Temple and Schur bounds for Cu₄Fe as a 5-site fragment of the triangular lattice

Sites 1, 2, 3, 5 are Cu²⁺ (s = 1/2); site 4 is Fe³⁺ (s = 5/2). H = Σ J Sᵢ·Sⱼ over 5 bonds (model values, cm⁻¹):
J = 60 on 3–4
J = 40 on 1–4, 4–5
J = 26 on 1–3, 2–3
Bound E(S), the lowest energy of total spin S, and find the ground state's spin.

Bounds are rounded outwards (lower ones down, upper ones up), and the squared elements w and the terms of Schur's sum are rounded up. Errors and differences come from the printed numbers.

With S(…) summing spins, H is H₀ = 60 S₃·S₄ + 40 S(1,5)·S(3,4) plus V = −14 S₁·S₃ + 26 S₂·S₃ − 40 S₃·S₅. If S(1,5), S(3,4) and S(1,3,4,5) have spins a, b and c, H₀ has Kambe's levels ε = −20 a(a+1) + 10 b(b+1) + 20 c(c+1) − 285. Piece by piece,
  −14 S₁·S₃ ≥ −14×(1/2)×(1/2) = −3.5
  26 S₂·S₃ ≥ −26×(1/2)×(1/2 + 1) = −19.5
  −40 S₃·S₅ ≥ −40×(1/2)×(1/2) = −10
So V ≥ −3.5 − 19.5 − 10 = −33.

By Weyl, a sector's nth level is at least its nth ε − 33; ρ is this bound for n = 2. Its first Kambe state has ⟨H⟩ = η ≥ E, where each bond of V adds J × projection factors × the dot product of the groups it joins. V's squared elements w to other states follow from 6j symbols, and only nonzero ones are listed. Temple gives E ≥ η − Σw/(ρ − η) if η < ρ. The Schur complement gives E ≥ L if L < ρ and Σ w/(ε − 33 − L) ≤ η − L.

S = 3/2, 4 multiplets: (a, b, c) = (1, 2, 1) at ε = −225, (1, 2, 2) at −145, (0, 2, 2) at −105, (1, 3, 2) at −85.
  η = −225 − 14×(1/2)×(−1/6)×(−3) + 26×(−1/4)×(1/2) − 40×(−1/6)×(1/2)×(−3) = −241.75, and ρ = −178.
  To (1, 2, 2) at −145: w = 26²×1/64 < 10.563
  To (1, 3, 2) at −85: w = 26²×7/32 < 147.88
  Temple: E ≥ −241.75 − 158.443/63.75 ≥ −244.24.
  Schur: L = −243.1 works, as 10.563/65.1 + 147.88/125.1 ≤ 0.1623 + 1.1821 = 1.3444 ≤ 1.35.

S = 1/2, 1 multiplet: (a, b, c) = (1, 2, 1) at ε = −225.
  η = −225 − 14×(1/2)×(−1/6)×(−3) + 26×(−1/4)×(−1) − 40×(−1/6)×(1/2)×(−3) = −232, which is E.

Diagonalization certifies −242.873 ≤ E(3/2) ≤ −242.872. Errors from that upper end, relative to η − E ≈ −241.75 + 242.872 = 1.122, with Schur and Ritz keeping the lowest Kambe states exactly:
  Weyl: ≥ −258 (1348%)
  Temple: ≥ −244.24 (122%)
  1 state: ≥ −243.1 (20%), ≤ −241.75 (100%)
  2 states: ≥ −243.23 (32%), ≤ −241.85 (91%)
  3 states: ≥ −243.23 (32%), ≤ −241.85 (91%)
Schur's bound holds at every size, but need not rise with it.
Second-order perturbation theory, −241.75 − 10.563/80 − 147.88/140 ≈ −242.938, is too low by 5.9% of η − E.

For other spins Weyl gives E(5/2) ≥ −178 from (1, 2, 2), E(7/2) ≥ −58 from (1, 2, 3), E(9/2) ≥ 162 from (1, 3, 4). So S = 3/2 is lowest, by between −232 + 242.872 = 10.872 and −232 + 242.873 = 10.873 cm⁻¹.